An electron on a dipole of charges ±1 at a separation of 10, lowest π state: a short moment bootstrap, with its complete proof

An electron moves around two fixed point charges on the z axis: A, of charge 1, at z = −5, and B, of charge −1, at z = 5. Its distances are a from A and b from B. E is the lowest level with angular momentum 1 about the z axis. In atomic units, without the constant Coulomb energy between A and B,
  H = −∇²/2 + V, with V = 1/b − 1/a.
A large variational calculation gives a computed E, which guides the searches but is not used in the proofs. The task is to bound E from both sides without a basis set, by a proof that can be checked by hand.

Use the prolate spheroidal coordinates λ = (a + b)/10 and μ = (a − b)/10, and let p = λ² − μ², so that λ ≥ 1, −1 ≤ μ ≤ 1 and V = 2μ/(5p). The lowest state is unique and has no nodes beyond those that its symmetry forces, so it is χ times a function of λ and μ, where χ = x + iy. As ∇²χ = 0, ∇²(χf) = χΔf, where Δf = ∇²f + 2∇χ·∇f/χ. Then
  |∇λ|² = (λ² − 1)/(25p), |∇μ|² = (1 − μ²)/(25p), ∇λ·∇μ = 0, Δλ = 4λ/(25p), Δμ = −4μ/(25p).

Let ψ be the lowest state, ⟨X⟩ the mean of X with weight |ψ|², and g = ∇ ln(ψ/χ). For any function f, ⟨f(H − E)⟩ = 0, which after integrating by parts reads
  ⟨f|g|²/2 + f(V − E) − Δf/4⟩ = 0.
For any vector field Y, integrating by parts gives
  ⟨Y·g + div Y/2⟩ = 0,
where div includes the weight |χ|², so that div(h∇v) = ∇h·∇v + hΔv. Here Y and ∇f must stay bounded near the charges, have no jumps, and grow at most like a power, so that no boundary term is left. The bootstrap keeps a few of these identities, forgets that they come from a wave function, and allows any probability distribution of the configuration and of g that satisfies them. The bound is the lowest energy of any allowed distribution. An identity that this distribution already satisfies can't improve it alone. One that it violates may not either, if other distributions tie with it. To prove a bound, add the identities with multipliers, so that f and Y become sums. Completing the square in g gives
  ⟨f(V − E) − Δf/4 + div Y/2 − |Y|²/(2f)⟩ ≤ 0, provided that f ≥ 0.
So if the function in these brackets is nowhere negative with E₀ in place of E, then (E − E₀)⟨f⟩ ≥ 0, and E ≥ E₀. “Proved” means that this was verified rigorously for all configurations by Bernstein subdivision. Proved bounds are rounded outwards, the window comes from the printed bounds, and its percentage is rounded up. Limits are for ε → 0⁺, and a vanishing probability can still add to a mean that is large there. The distributions are rounded, so they meet even the kept identities only to within about 3% of their terms.

Each round scans a list of 18 simple identities for single additions, taking each f with its matching Y. It also looks for groups, by adding all the identities up to some degree and, if they gain, dropping the least useful in turn. It sets aside additions that gain too little, are numerically doubtful, or would bring more than 6 new identities or 10 in all. Of the rest it keeps the one with the largest estimate of ln(old gap/new gap)/(n + 1), even if another has a better bound. Here n is the number of identities added, and the gap is to the computed E. Any other additions shown are picked afterwards, and only if their bounds are worse and don't nearly tie. The tests on the distributions also come afterwards, and play no part in the choice.

Start with (1) and (2):
  (1) f = 1: ⟨|g|²⟩/2 + 2⟨μ/p⟩/5 − E = 0.
  (2) Y = ∇λ: ⟨∇λ·g⟩ + 2⟨λ/p⟩/25 = 0.
With f = 1 and Y = 5∇λ, E ≥ −0.5 is proved.
The allowed distribution with the lowest energy is about this one (computed), which no wave function has:
  probability 1 at λ = 1/ε + 1, μ = 0 (far away, in the midplane), with g = −5∇λ
  probability 5ε at λ = 1, μ = ε − 1 (at A), with g = −5∇λ

Round 1. Some of the candidate identities, tested on this distribution with E = −0.5:
  (3) f = λ: ⟨λ|g|²⟩/2 + 2⟨λμ/p⟩/5 − ⟨λ/p⟩/25 − E⟨λ⟩ = 0.
    Here the left side tends to +∞.
  (4) Y = μ∇λ: ⟨μ∇λ·g⟩ + 2⟨λμ/p⟩/25 = 0.
    Here the left side is 0 − 0.200 ≈ −0.200.
  (5) Y = ∇μ: ⟨∇μ·g⟩ − 2⟨μ/p⟩/25 = 0.
    Here the left side is 0 + 0.200 ≈ 0.200.
  (6) Y = λ∇λ: ⟨λ∇λ·g⟩ + ⟨λ²/p⟩/10 − ⟨1/p⟩/50 = 0.
    Here the left side tends to −∞.
  (7) Y = λμ∇μ: ⟨λμ∇μ·g⟩ + ⟨λ/p⟩/50 − ⟨λμ²/p⟩/10 = 0.
    Here the left side is 0 + 0.050 − 0.250 ≈ −0.200.
Adding identities to those kept so far would give (computed):
  (4): no gain (meaning under about 1% of what is left to gain)
  (3) and (6): E ≥ −0.328
  (7): E ≥ −0.145
  (3) and (5): E ≥ −0.043
Keep (3) and (5). Leaving one of them out would give, for example (computed):
  (3) alone: E ≥ −0.328
  (5) alone: E ≥ −0.082
With none left out, the optimum is near f = 1 + 0.176λ and Y = 2.81∇λ + 3.57∇μ.
The search goes on, and adds identities in two more rounds. A short proof is then sought for each round in turn, from the last back, and this is the latest round that gives one. The best bound proved along the way, by Bernstein subdivision, is E ≥ −0.03653, with f = 1 + 1.044λ − 0.654μ − 0.25μ² and Y = (4.455 + 1.3λ − 0.11λμ)∇λ + (4.536 + 2.585λ − 0.3μ²)∇μ.

For a short proof, settle for E₀ = −0.044. Try larger and larger scales for the multipliers, rounding them to whole numbers one at a time and optimizing the rest again. The shortest proof found has f = 17 + 3λ and Y = 48∇λ + 61∇μ. Then
  Δf = 12λ/(25p)
  div Y = 4(48λ − 61μ)/(25p)
  |Y|² = 2304(λ² − 1)/(25p) + 3721(1 − μ²)/(25p)
  U = f(V − E₀) − Δf/4 + div Y/2 = 0.004(930λ + 480μ + 187p + 300λμ + 33λp)/p
No term of f is negative, so it remains to show that 2fU ≥ |Y|². Multiply by D = 125(λ² − μ²), which is positive:
  2DU = 930λ + 480μ + 187λ² + 300λμ − 187μ² + 33λ³ − 33λμ²
  D|Y|² = 7085 + 11520λ² − 18605μ²
  N = D(2fU − |Y|²) = −7085 + 15810λ + 8160μ − 5551λ² + 6540λμ + 15426μ² + 1122λ³ + 900λ²μ − 1122λμ² + 99λ⁴ − 99λ²μ²
Put λ = 1 + w and μ = 2v − 1, with 0 ≤ v ≤ 1 and w ≥ 0. Then
  N = 3000 − 25620v − 1190w + 56820v² + 21960vw − 2590w² − 5280v²w + 2196vw² + 1518w³ − 396v²w² + 99w⁴
Rounding each coefficient down gives N ≥ Q, where
  Q = 3000 − 25700v − 1190w + 56800v² + 21900vw − 2590w² − 5280v²w + 2190vw² + 1510w³ − 396v²w² + 99w⁴
    = 600(1 − v)(2 − 8v − w)² + w(1 − w)²(1600 + 99w) + 49(3 − 13v − 2w + 8vw)² + (1 − 5v)²(159 + 1310v) + 12w(4 − 3w)² + 3532vw²(1 − v) + 2v + 6w + 44v² + 5000vw + 3w² + 5650v³ + 14512v²w + 826vw²
In the final forms, every term is a product of squares and of factors that are nonnegative in the allowed ranges, so N ≥ 0 everywhere, and E ≥ −0.044.

For an upper bound, try ψ = χP exp(−S), with S = αλ and P a polynomial. With the parameters optimized (computed), a constant polynomial gives 0.00000. Add up to three more terms, one at a time, for as long as each closes at least 5% of the gap to the computed E and leaves the working short.
For the first of them, 10 candidates are tried. The best, and a few of those that do clearly worse, would give:
  λ³: 0.00000
  λ: 0.00000
  μ: −0.01277
Keep μ.
The other nine are tried for the next term, and are listed in the same way:
  λμ²: −0.02758
  μ²: −0.02967
  λ³: −0.01280
  μ⁴: −0.02579
  λ²μ²: −0.02286
Keep μ².
The other eight are tried for the next term, and are listed in the same way:
  λ²: −0.02967
  μ³: −0.03492
  λ²μ²: −0.02967
  λμ²: −0.02967
Keep μ³.

Take S = 2λ and P = 1 − 4μ + 8μ² − 6μ³. By the variational principle E ≤ ⟨WP² + |∇P|²/2⟩/⟨P²⟩, where ⟨X⟩ is now the mean of X with weight |χ|² exp(−2S). Here
  W = V + ΔS/2 − |∇S|²/2 = 2(1 + 2λ + 5μ − λ²)/(25p)
  P² = 1 − 8μ + 32μ² − 76μ³ + 112μ⁴ − 96μ⁵ + 36μ⁶
  |∇P|²/2 = 2(4 − 32μ + 96μ² − 112μ³ − 19μ⁴ + 144μ⁵ − 81μ⁶)/(25p)
The volume element times |χ|² is proportional to (1 − μ²)(λ² − 1)(λ² − μ²), with μ from −1 to 1 and λ from 1 to ∞. Every integrand is then a polynomial times exp(−kλ), and the integrals Aₙ of λⁿ exp(−kλ) obey Aₙ = A₀ + nAₙ₋₁/k.
With the exact means, ⟨P²⟩ ≈ 16.321 and ⟨WP² + |∇P|²/2⟩ ≈ −0.56875, which proves E ≤ −0.03484.

Together, −0.044 ≤ E ≤ −0.03484, a window of 0.00916. The continuum for this symmetry starts at 0, so the state is bound, and the window is at most 27% of its binding energy.